Bottom of the lowest band, from local energies, in a face-centred cubic lattice with space group F4̄3m

A particle in the infinite continuum has H = −∇² + V, where

V = 2 C₁ + 1.5 C₂ − 0.4 C₃
C₁ = cos x cos y cos z
C₂ = sin x sin y sin z
C₃ = cos 2x + cos 2y + cos 2z

Lengths are in units of a/2π and energies of (2πħ/a)²/2m, for a cube of side a. Reciprocal vectors G = (h, j, l) have integer entries that are all even or all odd, and |G|² = h² + j² + l². Bound the least energy E₀, which is measured from V's mean. “+ cyclic” adds the two images, under x → y → z → x, of all the terms before it in its sum.

Bounds are rounded outwards (lower ones down, upper ones up). Percentages come from the printed numbers.

Term by term V ≥ −(2×1 + 1.5×1 + 0.4×3) = −4.7, and subdividing the cell proves V ≥ v = −3.21. To improve on E₀ ≥ −3.21, write H = (∇ + ∇S)†·(∇ + ∇S) + ε, with S real and periodic. Here ε = V + ∇²S − |∇S|² is the local energy of exp(−S). The first term is nonnegative and annihilates exp(−S), so min ε ≤ E₀ ≤ max ε (Barta).

Build S from C₁, C₂ and C₃. Each symmetrized wave C below has −∇²C = tC, so its coefficient in ∇Cᵢ·∇Cⱼ is that in CᵢCⱼ times (tᵢ + tⱼ − t)/2.

wave | t | size at most
C₁ | 3 | 1
C₂ | 3 | 1
C₃ | 4 | 3
C₄ = cos(2x + 2y) + cos(2x − 2y) + cyclic | 8 | 6
C₅ = cos 3x cos y cos z + cyclic | 11 | 3
C₆ = sin 3x sin y sin z + cyclic | 11 | 3
C₇ = cos 2x cos 2y cos 2z | 12 | 1
C₈ = sin 2x sin 2y sin 2z | 12 | 1
C₉ = cos 4x + cos 4y + cos 4z | 16 | 3

C₁² = 1/8 + (1/8) C₃ + (1/16) C₄ + (1/8) C₇, so |∇C₁|² = 3/8 + (1/8) C₃ − (1/16) C₄ − (3/8) C₇
C₁C₂ = (1/8) C₈, so ∇C₁·∇C₂ = −(3/8) C₈
C₁C₃ = (3/2) C₁ + (1/2) C₅, so ∇C₁·∇C₃ = 3 C₁ − C₅
C₂² = 1/8 − (1/8) C₃ + (1/16) C₄ − (1/8) C₇, so |∇C₂|² = 3/8 − (1/8) C₃ − (1/16) C₄ + (3/8) C₇
C₂C₃ = −(3/2) C₂ + (1/2) C₆, so ∇C₂·∇C₃ = −3 C₂ − C₆
C₃² = 3/2 + C₄ + (1/2) C₉, so |∇C₃|² = 6 − 2 C₉

For S = s₁C₁ + s₂C₂ + s₃C₃, ε has mean −0.375 s₁² − 0.375 s₂² − 6 s₃², and its terms include C₁ times 2 − 3 s₁ − 6 s₁s₃, C₂ times 1.5 − 3 s₂ + 6 s₂s₃ and C₃ times −0.4 − 4 s₃ − 0.125 s₁² + 0.125 s₂².

The coefficients 2/3, 0.5 and −0.1 would make ∇²S cancel V. Tuned for a term-by-term estimate, S = 0.5 C₁ + 0.42 C₂ − 0.1 C₃ gives
ε = −0.2199 + 0.8 C₁ − 0.012 C₂ − 0.0092 C₃ + 0.02665 C₄ − 0.1 C₅ − 0.084 C₆ + 0.0276 C₇ + 0.1575 C₈ + 0.02 C₉.
The waves add up to at most 1.7966 in size, so E₀ ≥ −2.017.

Tuned for the true minimum, S = 0.68 C₁ + 0.25 C₂ − 0.087 C₃ gives
ε = −0.2422515 + 0.31496 C₁ + 0.6195 C₂ − 0.1019875 C₃ + 0.03280625 C₄ − 0.11832 C₅ − 0.0435 C₆ + 0.1499625 C₇ + 0.1275 C₈ + 0.015138 C₉.
At (π/2, π/2, 3π/2), ε ≈ −0.594, and subdivision proves −0.618 ≤ ε ≤ 0.91 everywhere.

Since min ε is concave in S, it can be maximized numerically, and then proved by subdivision. The listed waves join S in order of their terms' sizes in the last ε above. The shortfall is measured from the upper end of −0.3687 ≤ E₀ ≤ −0.3686, which Ritz's method and a Schur complement give in 906 fully symmetric functions (the ground state is positive, so it has that symmetry).

waves in S | rounded coefficients of C₁, C₂, C₃ | E₀ ≥ | relative shortfall | time
C₁, C₂ and C₃ | 0.68, 0.25, −0.088 | −0.616 | 67% | 0.3 s
+ C₄, C₅ | 0.69, 0.32, −0.098 | −0.539 | 46% | 1.1 s
+ C₆, C₇, C₈, C₉ | 0.79, 0.34, −0.099 | −0.427 | 16% | 0.6 s
+ 9 more from the previous row's ε | 0.80, 0.38, −0.11 | −0.381 | 3.4% | 1.0 s

Add one wave to C₁, C₂ and C₃ and optimize again. C₄ with a rounded coefficient of 0.0035 gives E₀ ≥ −0.603 (removing 5.3% of the shortfall), C₅ with −0.017 gives −0.539 (31%), C₆ with −0.0062 gives −0.603 (5.3%), C₇ with 0.0091 gives −0.556 (24%), C₈ with 0.0079 gives −0.604 (4.9%) and C₉ with −0.00052 gives −0.608 (3.2%).

Second-order perturbation theory gives −2²×(1/8)/3 − 1.5²×(1/8)/3 − 0.4²×(3/2)/4 ≈ −0.3204, which is provably too high, by about 13% of |E₀|.